The octupole polarizability of a harmonic well with a repulsive 1/r² core, in three dimensions

One particle moves in the 3D continuum with H = −½∇² + V and V = 1/r² + r²/2. The positive function ψ = r exp(−r²/2) solves Hψ = Eψ with E = 5/2, and so is the ground state. For W = r³ P₃(cos θ), bound α = 2⟨Wψ|(H − E)⁻¹|Wψ⟩/⟨ψ|ψ⟩ from both sides, using only averages in ψ. Bounds are rounded outwards. Widths are taken from the printed bounds; other table entries, intermediate steps and diagnostics use unrounded values.

As an exception, percentages come from the printed numbers.

The density ψ² has ⟨r⁴⟩ = 35/4, ⟨r⁶⟩ = 315/8 and ⟨r⁸⟩ = 3465/16. With u = rψ′/ψ, ⟨u²r⁴⟩ = 2345/16, ⟨u²r⁶⟩ = 32445/32 and ⟨u²r⁸⟩ = 509355/64, and by parts ⟨2urᵏ⟩ = −(k + 3)⟨rᵏ⟩. The angular factor Y = P₃(cos θ) has mean square 1/7, and −r²∇²Y = 12Y.

For a trial response Fψ, the energy above E is ½⟨|∇F|²⟩, so Hylleraas's principle reads α ≥ ⟨4FW − |∇F|²⟩. With F = f(r)Y this is (1/7)⟨4fr³ − f′² − 12f²/r²⟩. The best multiple of r³ gives Kirkwood's α ≥ (1/7)×(315/4)²/(735/4) = 135/28 ≈ 4.821. Adding r⁵ gives the matrix [735/4, 8505/8; 8505/8, 128205/16] and source v = (315/4, 3465/8), so f = 165r³/331 − 4r⁵/331 and α ≥ (1/7)×(45045/1324) = 6435/1324 ≈ 4.8602.

From above, take any flow J that carries the induced charge, −∇·(ψ²J) = 2ψ²W. Then ⟨4FW − |∇F|²⟩ = ⟨|J|² − |J − ∇F|²⟩, so α ≤ ⟨|J|²⟩ (Thomson's principle), with no need for a gap. For J = aY r̂ + br∇Y, any a(r) fixes 12b = 2r⁴ + ra′ + (2 + 2u)a, and α ≤ (1/7)⟨a² + 12b²⟩. A purely angular flow gives α ≤ (1/21)⟨r⁸⟩ = 165/16 ≈ 10.32. For a = cr², the bound is (1/84)[3465/4 − 2×(1575/4)c + Bc²], with B = 4×(2345/16) − 28×(35/4) = 1365/4. At c = 15/13 it is α ≤ 255/52 ≈ 4.904. Two terms have B = [1365/4, 15435/8; 15435/8, 218295/16] and the source 5v, so a = 55r²/43 − 20r⁴/903 and α ≤ 5885/1204 ≈ 4.8879.

With n terms on each side (powers 3, 5, 7, 9, … in f, and one lower in a):
n | ms | α ≥ | α ≤ | width/α
1 | 0.6 | 4.821 | 4.904 | 1.7%
2 | 2 | 4.860 | 4.888 | 0.57%
3 | 3 | 4.871 | 4.884 | 0.27%
4 | 6 | 4.8754 | 4.8816 | 0.13%
6 | 14 | 4.8782 | 4.8804 | 0.045%
8 | 26 | 4.87911 | 4.88002 | 0.019%
12 | 74 | 4.87956 | 4.87983 | 0.0055%

Before rounding, the width is exactly ⟨|J − ∇F|²⟩. The flow accounts for 29% of it at n = 1 and 30% at n = 2. Kirkwood's value, 135/28, is 1.2% too low. Read backwards with the last row, Unsöld's α ≤ 2⟨W²⟩/Δ limits the gap Δ from E to this channel's spectrum to at most 2.306.